A Schur complement for the transverse-field Ising model on a triangle with a tail

The bonds ⟨ij⟩ are 1–2, 1–3, 2–3, 3–4. With Pauli matrices, H = Σ J ZᵢZⱼ − Σ h Xᵢ. Enclose the lowest eigenvalue E₀ for
  (a) J = −1; h = 2
  (b) J = −1; h = 4 on site 4 and 2 elsewhere

Bounds, including intermediate ones, are rounded outwards (lower ones down, upper ones up). Percentages come from the rounded numbers as printed.

(a) No off-diagonal element is positive, so by Perron–Frobenius some ground state is nonnegative and has every symmetry. Up to the site permutation (1 2), and flipping all spins, the amplitudes (with their weights) are ψ₁ on ↑↑↑↑ (2), ψ₂ on ↓↑↑↑ (4), ψ₃ on ↑↑↓↑ (2), ψ₄ on ↑↑↑↓ (2), ψ₅ on ↓↓↑↑ (2), ψ₆ on ↓↑↓↑ (4). The weight w counts the configurations that share an amplitude. H is symmetric for the squared norm Σ wψ², and ⟨H⟩ = Σ wψ(Hψ)/Σ wψ². On the amplitudes, H acts as
  (Hψ)₁ = −4ψ₁ − 4ψ₂ − 2ψ₃ − 2ψ₄
  (Hψ)₂ = −2ψ₁ − 2ψ₅ − 4ψ₆
  (Hψ)₃ = −2ψ₁ + 2ψ₃ − 2ψ₅ − 4ψ₆
  (Hψ)₄ = −2ψ₁ − 2ψ₄ − 2ψ₅ − 4ψ₆
  (Hψ)₅ = −4ψ₂ − 2ψ₃ − 2ψ₄
  (Hψ)₆ = −4ψ₂ − 2ψ₃ − 2ψ₄ + 2ψ₆

Single out ψ₁, which has the lowest diagonal entry. Call its index a, and write Hₐₖ for the coefficient of ψₖ in (Hψ)ₐ. The block Q of the other amplitudes has no positive off-diagonal element. So for any positive vector u, it exceeds the diagonal matrix of the ratios dₖ = (Qu)ₖ/uₖ by a sum of squares. Eliminating those amplitudes then proves H ≥ E, if E is below every dₖ and Σₖ HₐₖHₖₐ/(dₖ − E) ≤ Hₐₐ − E. With u = (1, …, 1) the ratios are −6, −4, −8, −8, −6, and E = −9.6 passes:
  8/(−6 + 9.6) + 4/(−4 + 9.6) + 4/(−8 + 9.6) ≤ 5.4366 ≤ −4 + 9.6 = 5.6.

With u = (7, 6, 9, 7, 6) the ratios are −38/7, −13/3, −56/9, −58/7, −23/3, and E = −8.81 passes:
  8/(−38/7 + 8.81) + 4/(−13/3 + 8.81) + 4/(−56/9 + 8.81) ≤ 4.8052 ≤ −4 + 8.81 = 4.81.

For an upper bound, ψ = (9, 5, 4, 7, 5, 4) has Hψ = (−78, −44, −36, −58, −42, −34) and ⟨H⟩ = (−1404 − 880 − 288 − 812 − 420 − 544)/(162 + 100 + 32 + 98 + 50 + 64) = −2174/253 ≤ −8.5928. Second-order perturbation theory, Hₐₐ − Σₖ HₐₖHₖₐ/(Hₖₖ − Hₐₐ), gives −4 − 2 − 2/3 − 2 ≈ −8.667, within the bounds.

Hence −8.81 ≤ E₀ ≤ −8.5928, a gap of 4.7% of the trial energy's depth below the best unsymmetrized configuration (at −4). Numerically (uncertified) E₀ ≈ −8.5985, so the lower bound has 97% of the slack.

(b) Now
  (Hψ)₁ = −4ψ₁ − 4ψ₂ − 2ψ₃ − 4ψ₄
  (Hψ)₂ = −2ψ₁ − 2ψ₅ − 6ψ₆
  (Hψ)₃ = −2ψ₁ + 2ψ₃ − 4ψ₅ − 4ψ₆
  (Hψ)₄ = −4ψ₁ − 2ψ₄ − 2ψ₅ − 4ψ₆
  (Hψ)₅ = −4ψ₂ − 4ψ₃ − 2ψ₄
  (Hψ)₆ = −6ψ₂ − 2ψ₃ − 2ψ₄ + 2ψ₆

Single out ψ₁. With u = (1, …, 1) the ratios are −8, −6, −8, −10, −8, and E = −11.56 passes:
  8/(−8 + 11.56) + 4/(−6 + 11.56) + 16/(−8 + 11.56) ≤ 7.4610 ≤ −4 + 11.56 = 7.56.

With u = (7, 6, 10, 7, 6) the ratios are −50/7, −20/3, −29/5, −72/7, −31/3, and E = −10.63 passes:
  8/(−50/7 + 10.63) + 4/(−20/3 + 10.63) + 16/(−29/5 + 10.63) ≤ 6.6161 ≤ −4 + 10.63 = 6.63.

For an upper bound, ψ = (11, 6, 5, 9, 6, 5) has Hψ = (−114, −64, −56, −94, −62, −54) and ⟨H⟩ = (−2508 − 1536 − 560 − 1692 − 744 − 1080)/(242 + 144 + 50 + 162 + 72 + 100) = −116/11 ≤ −10.5454. Second-order perturbation theory gives −4 − 2 − 2/3 − 8 ≈ −14.667, provably too low.

Hence −10.63 ≤ E₀ ≤ −10.5454, a gap of 1.3% of the trial energy's depth below the best unsymmetrized configuration (at −4). Numerically E₀ ≈ −10.5510, so the lower bound has 93% of the slack.